One electron on the bare nuclei of CH₆OSi (SMILES C[SiH2]O)

The 9 nuclei of CH₆OSi are fixed by this idealized Z-matrix, in bohr and degrees:
C1
Si2 C1 3.5
O3 Si2 3.15 C1 113
H4 C1 2.05 Si2 111 O3 180
H5 C1 2.05 Si2 111 O3 −60
H6 C1 2.05 Si2 111 O3 60
H7 Si2 2.8 C1 109 H4 60
H8 Si2 2.8 C1 110 H4 −60
H9 O3 1.85 Si2 116 C1 −75
One nonrelativistic electron in ℝ³ has H = −½Δ − Σ Zᵢ/rᵢ in atomic units. We enclose the deepest levels of this ion, CH₆OSi³³⁺.

Bounds are rounded outwards (lower ones down, upper ones up). Percentages come from the printed numbers.

Near a nucleus Z, the other 8 attract by Φ + U₁ + U₂ + …, where the multipole Uₗ has the angular mean square (Mₗrˡ)²/(2l+1), so M₁ is the field. Its 1s level should be near e = −Z²/2 − Φ. Distances are shown rounded, but all sums use them unrounded.
Si2: Φ = 6/3.5 + 8/3.15 + 3×1/4.65 + 2×1/2.8 + 1/4.30 ≈ 5.847, so e ≈ −103.847. The fields, 0.81 from O3, 0.49 from C1, 0.13 from H7, 0.13 from H8 and 4 more, combine to M₁ = 0.700; M₂ = 0.220 and M₃ = 0.126.
O3: Φ = 6/5.55 + 14/3.15 + 1/7.28 + 2×1/6.03 + 1/4.82 + 1/4.80 + 1/1.85 ≈ 6.951, so e ≈ −38.951. The fields, 1.4 from Si2, 0.29 from H9, 0.19 from C1, 0.043 from H8 and 4 more, combine to M₁ = 1.60; M₂ = 0.468 and M₃ = 0.198.

Cutting space into disjoint balls and their exterior, with Neumann conditions, lowers every level. For a nucleus alone in a ball of radius d, the slopes of hydrogen's regular s and p solutions at Zd give floors, in units of Z²: Si (d = 1) has its first two levels above −0.501×196 and −0.127×196; O (d = 1) has its first two levels above −0.501×64 and −0.159×64; C (d = 0.8) has no level under −0.509×36; H (d = 0.6) has no level under −2.557. In Si2's ball the others attract by at most Σ Z/(distance − 1) ≈ 6/2.5 + 8/2.15 + 3×1/3.65 + 2×1/1.8 + 1/3.30, which rounds up to 8.4. The exterior's potential is harmonic, so it is lowest on some ball's surface. For each ball, here are that attraction, the floors under its first two levels, and the floor under the potential on its surface.
ball | others | first | second | surface
C1 | 10.0 | −28.4 | – | −17.5
Si2 | 8.4 | −106.6 | −33.3 | −22.4
O3 | 10.1 | −42.2 | −20.3 | −18.1
H9 (the worst H) | 12.2 | −14.8 | – | −13.9
So at most 2 levels lie under ρ = −33.3, set by Si2's second level, and the ground energy is at least −106.6, against −578 for the united atom. The balls tried give no ρ a full hartree above the 1s levels of C, so those aren't enclosed.

With that count, Temple's lower bound lies about σ²/(−33.3 − e) under the energy of a trial function with variance σ². A plain 1s has σ² ≈ M₁²/Z² + 9M₂²/2Z⁴ + 45M₃²/Z⁶. The factor 1 + Σ Uₗ(1/(lZ²) + r/((l+1)Z)), over l ≤ L, cancels those multipoles and gains about 9M₁²/4Z⁴ + 15M₂²/2Z⁶ + 525M₃²/8Z⁸.
Si2: σ² ≈ 0.700²/196 + 0.220²/8537 + 0.126²/167323 ≈ 0.0025, and with every remainder bounded it is at most 0.0026, costing 0.0026/70.5 = 3.7×10⁻⁵. Polarizing gains 2.9×10⁻⁵ + 4.8×10⁻⁸ + 7.1×10⁻¹⁰, and leaves σ² ≤ 5.9×10⁻⁶, 1.1×10⁻⁷, 6.5×10⁻⁹ for L = 1, 2, 3.
O3: σ² ≈ 1.60²/64 + 0.468²/910 + 0.198²/5825 ≈ 0.040, and with every remainder bounded it is at most 0.041, costing 0.041/5.65 = 0.0073. Polarizing gains 0.0014 + 6.3×10⁻⁶ + 1.5×10⁻⁷, and leaves σ² ≤ 0.00034, 2.6×10⁻⁵, 1.7×10⁻⁵ for L = 1, 2, 3.

Lehmann's method treats the 2 functions together: if (H−λ)(H−ρ) is negative on the span of m of them, m levels lie between λ and ρ. Terms between sites are bounded by Cauchy–Schwarz. This and Ritz's upper bounds take 0.2 s of interval arithmetic. The table has each level's enclosure without polarization, its widths before rounding as L grows, and the best enclosure.
level | near | L=0 | widths at L=1, 2, 3 | best | width/Φ
1 | Si2 | [−103.846644, −103.846608] | 8×10⁻⁸, 1×10⁻⁹, 9×10⁻¹¹ | [−103.846636977, −103.846636976] | 2×10⁻⁸%
2 | O3 | [−38.9584, −38.9511] | 6×10⁻⁵, 4×10⁻⁶, 3×10⁻⁶ | [−38.952572, −38.952568] | 6×10⁻⁵%

To more digits O3's e is in [−38.9511535, −38.9511534], so level 2 lies between 0.00141 and 0.00142 below it. The balls' −106.6 was 2.7% too low.